Randomly cut springs in a harmonic body-centred tetragonal lattice: the zero-point energy

Atoms of mass 1 on the infinite body-centred tetragonal lattice (square layers, each site above the centre of a square) have one displacement x each. A site has 4 in-plane bonds and 8 interlayer bonds. A bond costs ½K(x_i − x_j)², with K = 2 (in-plane) and 1 (interlayer). Independently, with probability 2/3, each interlayer bond is removed.
Bound the quantum ground-state energy per atom, e, with ħ = 1.

Bounds and ranges, including those in percent, are rounded outwards (lower ends down, upper ends up). Gaps and other percentages come from the printed bounds.

Let ξ = 1 or 0 be the factor on an interlayer bond's stiffness, so that ξ_k = ⟨ξᵏ⟩ = 1/3 for every k ≥ 1. With D the force-constant matrix in mass-weighted coordinates, e = ½ tr √D per atom. This is 1.96823 to 1.96828 if every ξ = 1, and 1.35470 to 1.35502 if every ξ = 0. It is jointly concave in the ξ's and, as a trace norm, jointly convex in their square roots. By Jensen's inequality, the uniform crystal with ξ = 1/3 gives e ≤ 1.596, and that with ξ = 1/9 = ⟨√ξ⟩² gives e ≥ 1.443. Raising one ξ lowers D^(−1/2), and with it the slope of e in any other, so e is also concave in the probability. Two pure domains thus give e ≥ 1/3 × 1.96823 + 2/3 × 1.35470 ≥ 1.559.

At most μ₀ = 1 mode per atom can have ω > 0. The moments μ_k = tr Dᵏ per atom are sums over closed walks on the springs. Staying on one has the weight K(1/m_i + 1/m_j), and stepping to another at the same atom ±K/m. Using one interlayer bond j times brings a factor ξ_j:
μ₁ = 8 + 8ξ₁ = 32/3
μ₂ = 80 + 128ξ₁ + 16ξ₂ + 56ξ₁² = 1208/9
μ₃ = 896 + 1920ξ₁ + 384ξ₂ + 1248ξ₁² + 32ξ₃ + 336ξ₁ξ₂ + 336ξ₁³ = 16768/9
μ₄ = 10816 + 28672ξ₁ + 7168ξ₂ + 24704ξ₁² + 1024ξ₃ + 10240ξ₁ξ₂ + 8192ξ₁³ + 64ξ₄ + 896ξ₁ξ₃ + 504ξ₂² + 4144ξ₁²ξ₂ + 1776ξ₁⁴ = 746344/27

Now 2e sums ω over the modes, and μ_k sums ω²ᵏ. By Hölder's inequality, e ≤ ½√(μ₀μ₁) ≤ 1.6330 and e ≥ ½√(μ₁³/μ₂) ≥ 1.5034. Polynomials that are nonnegative for ω ≥ 0 and have no odd power beyond ω, summed over the modes, do better:
(ω − 3)²(ω − 4)²(ω² + 14ω + 61) = ω⁶ − 62ω⁴ + 2245ω² − 8232ω + 8784 ≥ 0, so 16464e ≤ 8784μ₀ + 2245μ₁ − 62μ₂ + μ₃, or e ≤ 1.5958.
ω(ω − 3)²(ω − 4)²(61ω³ + 854ω² + 4309ω + 8232) = 61ω⁸ − 3194ω⁶ + 64621ω⁴ − 762480ω² + 1185408ω ≥ 0, so 2370816e ≥ 762480μ₁ − 64621μ₂ + 3194μ₃ − 61μ₄, or e ≥ 1.5708.

Such polynomials with n double roots need the moments up to μ_2n, and the best roots are Gauss nodes. The moments are exact, from an expansion in the fluctuations of ξ with the listed number of terms.
n | μ_2n/μ_(2n−1) | terms | e ≥ | e ≤ | gap/upper bound | seconds from n − 1 to n
2 | 14.8 | 555 | 1.5716 | 1.5936 | 1.4% | 0.005
3 | 16.1 | 9991 | 1.5831 | 1.5895 | 0.40% | 0.03
4 | 16.9 | 175119 | 1.58610 | 1.58863 | 0.16% | 0.8
5 | 17.5 | 3014843 | 1.58714 | 1.58835 | 0.076% | 26
In all, 1.58714 ≤ e ≤ 1.58835.

The random mixture lies 1.77% to 1.87% above two pure domains. At other probabilities, with n = 4:
probability | μ₁ | μ₂ | e ≥ | e ≤ | excess over domains
0.1 | 15.2 | 254.96 | 1.91464 | 1.91632 | 0.40% to 0.50%
0.25 | 14 | 219.5 | 1.83336 | 1.83519 | 1.0% to 1.2%
0.5 | 12 | 166 | 1.68937 | 1.69155 | 1.6% to 1.9%
0.75 | 10 | 119.5 | 1.53168 | 1.53449 | 1.5% to 1.8%
0.9 | 8.8 | 94.96 | 1.4272 | 1.4313 | 0.7% to 1.1%